Temple's inequality by Wick ordering in two dimensions

A particle in two dimensions has H = −∇² + V with V = 2x⁴ − 2xy + 4y² (ħ²/2m = 1). E₀ is its lowest energy. Enclose E₀ from the mean and variance of H in a Gaussian.

Bounds are rounded outwards (lower ones down, upper ones up). Gaps and percentages come from the rounded numbers as printed.

The ground state is unchanged by every reversal of coordinates that keeps V; let E₁ be the next such level. With V₀ = 9x²/4 + 9y²/4,
  V − V₀ = 2(x² − 13/16)² + (x − y)² + 3y²/4 − 169/128
V₀'s first such excited state is the one that grows as x² times its Gaussian, at 3/2 + 3/2 + 3 + 3 = 9, so E₁ ≥ 9 − 169/128 > 38/5 = ρ. If E₁ ≥ ρ, then (H − E₀)(H − ρ) ≥ 0, so a state of mean energy η < ρ and variance σ² gives Temple's bounds η − σ²/(ρ − η) ≤ E₀ ≤ η.

If a Gaussian φ² gives x the variance α, the Wick powers :x²: = x² − α, :x³: = x³ − 3αx and :x⁴: = x⁴ − 6αx² + 3α² are orthogonal, with ⟨(:xⁿ:)²⟩ = n!αⁿ. Mixed powers are their products. In them, the constant term of Hφ/φ is η and the rest gives σ².

Take φ = e^(−x² − y²), with variances (1/4, 1/4). Then
  Hφ/φ = 2x⁴ − 4x² − 2xy + 4
    = 2:x⁴: − :x²: − 2:xy: + 27/8
  σ² = 2²(3/32) + (1/8) + 2²(1/16) ≤ 0.75
with 50% of that from :x⁴:. So η = 27/8 and E₀ ≥ 27/8 − 0.75/(38/5 − 27/8) = 4323/1352 > 3.197.

So 3.197 ≤ E₀ ≤ 3.375, a gap of 5.4% of the zero-point energy (3.30). Numerically (uncertified) E₀ ≈ 3.2967. On the same scale the lower bound misses it by 3.0%, and the upper by 2.4%.